Four bosons on Haldane's sphere at 2l = 6 with softened Coulomb repulsion

N = 4 bosons share the 7 orbitals of one Landau level on a sphere, a finite shell with l = 3. That is the value 2l = 2 N − 2 of Laughlin's ν = 1/2 state. With n_m the number of pairs of angular momentum 2l − m (m even), and Haldane's pseudopotentials V_m as coefficients,
H = 0.5989 n₀ + 0.3778 n₂ + 0.3157 n₄ + 0.2966 n₆.
These are the rounded values for 1/√(r² + 1) (in units of e²/εℓ) in the n = 0 Landau level, with r the chord in magnetic lengths ℓ and radius √3. There is no neutralizing background. Bound the ground-state energy E.

After allowing for any numerical error, bounds are rounded outwards (lower ones down, upper ones up), and the certificate's constant down. Gaps come from the printed numbers.

The 4 numbers n_m ≥ 0 sum to 6. Spread evenly over the pair states they give 2.7988, the mean energy of all 210 states. The occupations 1002001 of the L_z orbitals give E ≤ 2.4403. An unrestricted condensate (40 ms) gives E ≤ 2.6107. The best vector in 18 occupation states (6 ms) gives E ≤ 2.1636. Gaps to the best upper bound are given as shares of the 0.6352 gained below that mean.

Minimizing ⟨H⟩ over mean n_m, under conditions that every state obeys, bounds E from below. The rank-k density multipole has the square G_k = 4 + 2 Σ R_k(m) n_m ≥ 0, where the 6j symbol in R_k(m) = 7(−1)^m{3 3 6−m; 3 3 k} makes it a polynomial in x = (6 − m)(7 − m)/24 − 1: R₁ = x, R₂ = (24 x² + x − 8)/15.
With G₁ alone, the minimum 2.1603 has n₂ = 30/7 and n₄ = 12/7, where R₁ ≈ −0.167, −0.750 and G₁ = 0. Dually, with rounded multipliers, every V_m ≥ 0.3955 + 0.1065 R₁, and Σ R_k n_m ≥ −2, so E ≥ 6·0.3955 − 2·0.1065 ≥ 2.1600.
Each row gives the bound, and the multipole that its minimum violates most, both from unrounded n_m.
conditions | E ≥ | gap | worst multipole | time
G_k, k ≤ 1 | 2.1603 | 0.52% | all ≥ 0 | <1 ms
Onsager's choice, subtracting the potential's own multipole expansion, gives 2.0902 (gap 12%).

A rounded certificate for the full linear program subtracts
0.0532 G₁
from H, leaving the constant −0.21280 and pair energies ≥ 0.39550. So E ≥ 6·0.39550 − 0.21280 ≥ 2.1602. The best trial state's excess of 0.0034 over that sits, by unrounded values, in n₆ (90%), n₀ (6%) and n₂ (4%). The unrounded certificate, which isn't printed, proves the stronger 2.1603.

In all, 2.1603 ≤ E ≤ 2.1636, with the lower bound from the unrounded certificate.

The mean n_m at each optimum, and the structure factor from all the unrounded n_m (uncertified):
m | x | spread evenly | linear program | best trial
0 | 0.75 | 2.79 | 0 | 0.002
2 | −0.17 | 1.93 | 4.29 | 4.45
4 | −0.75 | 1.07 | 1.71 | 1.15
6 | −1.00 | 0.21 | 0 | 0.40
G_k/4 for k = 1, …, 6, linear program: 0, 0.20, 1.50, 1.62, 1.91, 1.45.
Best trial: 0.00, 0.27, 1.27, 2.00, 1.61, 1.54.

Adding ⟨H⟩ ≤ 2.1636 and extremizing each quantity proves that every ground state has ⟨n₀⟩ ≤ 0.03, 4.21 ≤ ⟨n₂⟩ ≤ 4.48, 6.37 ≤ ⟨G₄⟩ ≤ 8.16 and G₁ ≤ 0.0612. As L(L + 1) = 12 G₁, its angular momentum is L = 0, out of a possible 12.